Weighted clusters for a compass–Heisenberg-type model on the hyperkagome lattice, K = (−1, −1, −1), J = 1

Spins 1/2 with Pauli matrices σ = (X, Y, Z) sit on the infinite hyperkagome lattice (corner-sharing triangles in three dimensions). Its 3D cell has six sites (A1 to A3, B1 to B3), and B1(0,0,1) is B1 shifted by (0,0,1) cells. Each cell's twelve bonds form three symmetry classes:
class 1, K₁ = −1: x-bonds A1–B1, A1–B2, A2–B1(0,0,1), A2–B3(−1,0,0), A3–B2(0,−1,0), A3–B3 (making chains)
class 2, K₂ = −1: y-bonds A1–A2, A1–A3, A2–A3 (making triangles)
class 3, K₃ = −1: z-bonds B1–B2, B1–B3(−1,0,−1), B2–B3(0,1,0) (making chains)
H = Σ K σᵞᵢσᵞⱼ + J Σ σᵢ·σⱼ counts each bond once, with J = 1. Here γ is the bond's own axis. Bound the ground-state energy per site, e.

Bounds are rounded outwards (lower ones down, upper ones up), and a tiny safety margin can shift even round values. Gaps and percentages come from the printed numbers.

Let k₁, k₂, k₃ be the means of ⟨σᵞσᵞ⟩ over each class and c₁, c₂, c₃ those of ⟨σ·σ⟩ over each class. Then e = −k₁ − 0.5 k₂ − 0.5 k₃ + c₁ + 0.5 c₂ + 0.5 c₃. One bond is diagonal in Bell states, with levels −2, 2, 0, 0. Term by term, e ≥ −2 × 2 = −4.0000.

Any state bounds e from above. These repeat a unit along the given cell vectors, perhaps with commuting or disjoint gates on top, so that interval arithmetic can evaluate them on the infinite lattice.
optimized unit | repeated by | e ≤
twelve unentangled spins | (1,1,1) (1,0,0) (0,1,−1) | −1.1666
twelve spins with 24 commuting gates exp(−iθSᶻSᶻ), one a bond, in local axes | (1,1,1) (1,0,0) (0,1,−1) | −1.3442
one 13-site and one 11-site cluster | (1,2,1) (1,0,1) (1,0,−1) | −1.3075
one 13-site and one 11-site cluster joined by four 4-site and one 3-site gate | (1,2,1) (1,0,1) (1,0,−1) | −1.3599

For Anderson's cluster bound, spread one cell's total couplings, −6 for k₁, −3 for k₂, −3 for k₃, 6 for c₁, 3 for c₂ and 3 for c₃, over the matching terms in a cluster, to make an operator W. Averaged over its symmetry copies, ⟨W⟩ = 6e in the ground state, so e ≥ λ/6 for its lowest eigenvalue λ. The weights can be tuned, and other terms added with weights that cancel over equivalent places, since neither changes that average. These are five of 38 clusters tried with tuned weights, each the best trade-off of bound and simplicity in its size range, except IV, picked as a weaker contrast:
I, a class-2 triangle with three of its six neighbours: A1, A2, A3, B1, B2, B1(0,0,1)
II, A1 with two of its four neighbours and four further sites: A1, A2, A3, B3, B3(−1,0,0), B1(0,0,1), B2(0,−1,0)
III, A1 with its four neighbours and six further sites: A1, A2, A3, B1, B2, B3, B3(−1,0,0), B1(0,0,1), B2(0,−1,0), A2(0,0,−1), A3(0,1,0)
IV, a class-3 bond with its five neighbours and four further sites: B1, B2, A1, A2(0,0,−1), A3(0,1,0), B3(0,1,0), B3(−1,0,−1), A2(0,1,0), A3(0,0,−1), A2(1,1,0), A3(−1,0,−1)
V, A1 with its four neighbours and eight further sites: A1, A2, A3, B1, B2, B3, B3(−1,0,0), B1(0,0,1), B2(0,−1,0), B3(0,1,0), B3(−1,0,−1), A2(0,0,−1), A3(0,1,0)

The table has certified lower bounds on e, with the number of free weights in brackets. The gap is from a row's best bound to the best trial state's energy, relative to that energy's magnitude, 1.3599.
cluster | sites | bonds by class | equal weights | tuned weights | added pair terms | added four-site terms | gap | seconds
I | 6 | 3+3+1 | −2.0001 | −1.4758 (8) | −1.4585 (28) | −1.4377 (124) | 5.7% | 0.5
II | 7 | 4+3+2 | −1.4574 | −1.4300 (4) | −1.4243 (14) | −1.4226 (62) | 4.6% | 0.5
III | 11 | 8+3+3 | −1.6803 | −1.4153 (10) | −1.4151 (44) | not run | 4.1% | 9
IV | 11 | 8+2+3 | −2.0974 | −1.8570 (8) | −1.8430 (31) | not run | 36% | 3
V | 13 | 10+3+5 | −1.4683 | −1.4058 (14) | −1.3964 (55) | not run | 2.7% | 40
On V, tuned weights close 58% of the gap from −1.4683 and added pair terms 8.7%. The 7 sites of II beat the 11 of IV by 0.4204.

Number the sites of III from 1 to 11. Each row's terms share its weight evenly.
for | terms | equal weight | mean in a ground state of that W | tuned weight
k₁ | 1–4, 1–5 | −1.5 | −0.188 | −2.539
k₁ | 2–7, 3–6 | −1.5 | 0.000 | −1.714
k₁ | 2–8, 3–9 | −1.5 | 0.000 | −1.715
k₁ | 4–10, 5–11 | −1.5 | −0.739 | −0.032
k₂ | 1–2, 1–3 | −2 | 0.000 | −2.008
k₂ | 2–3 | −1 | −1.000 | −0.992
k₃ | 4–5 | −1 | 0.196 | −1.234
k₃ | 6–9, 7–8 | −2 | −1.000 | −1.766
c₁ | 1–4, 1–5 | 1.5 | −0.996 | 2.495
c₁ | 2–7, 3–6 | 1.5 | 0.000 | 1.731
c₁ | 2–8, 3–9 | 1.5 | 0.000 | 1.732
c₁ | 4–10, 5–11 | 1.5 | −2.408 | 0.042
c₂ | 1–2, 1–3 | 2 | 0.000 | 2.004
c₂ | 2–3 | 1 | −3.000 | 0.996
c₃ | 4–5 | 1 | −0.169 | 1.278
c₃ | 6–9, 7–8 | 2 | −3.000 | 1.722
Equal weights let c₁ be −2.408 on 4–10 but 0.000 on the equivalent 2–7. Tuning gives these two terms the weights 0.021 and 0.87, and both means become −0.597 in a mixture of the tuned W's lowest states. With these rounded weights, interval Cholesky factorization proves W ≥ −8.4941, so e ≥ −1.4157. The table's −1.4153 comes from a separate certificate, with the weights tuned to seven decimals.

The best lower bound is the table's entry for V with added pair terms, whose certificate isn't printed. So −1.3964 ≤ e ≤ −1.3599, which is 0.1933 to 0.2298 below the unentangled state's −1.1666. Diagonalizing 12 sites with periods (1,1,1) (1,0,0) (0,1,−1) gives an uncertified −1.3714.
uncertified mean | optimum of cluster V | best trial state | difference × coefficient in e
k₁ | −0.2930 | −0.2682 | −0.0248
k₂ | −0.1203 | −0.0839 | −0.0182
k₃ | 0.6720 | 0.8097 | −0.0689
c₁ | −1.4402 | −1.4366 | 0.0036
c₂ | −0.5925 | −0.5282 | 0.0322
c₃ | 0.6460 | 0.8707 | 0.1124
The last column adds up to 0.0363, which differs from cluster V's gap of 0.0365 owing to rounding.

Retuning cluster III, without added terms, at other values of J gives these bounds, beside some of its uncertified means:
J | e ≥ | c₁ | c₂ | c₃
0.25 | −0.9620 | 0.35 | 0.56 | 1.00
0.5 | −0.8695 | −0.96 | −0.09 | 1.00
0.75 | −1.0870 | −1.38 | −0.46 | 0.94
1.25 | −1.8975 | −0.61 | −1.00 | −1.67
1.5 | −2.3859 | −0.62 | −1.00 | −1.68
2 | −3.3718 | −0.64 | −1.00 | −1.69
Used as a trial state at another J, the original ground state has energy e + (c₁ + 0.5 c₂ + 0.5 c₃)(J − 1), which can't be below that row's bound. Since e ≤ −1.3599, J = 2 gives c₁ + 0.5 c₂ + 0.5 c₃ ≥ (−3.3718 + 1.3599)/1 ≥ −2.012 and J = 0.75 gives c₁ + 0.5 c₂ + 0.5 c₃ ≤ (−1.0870 + 1.3599)/(−0.25) ≤ −1.091.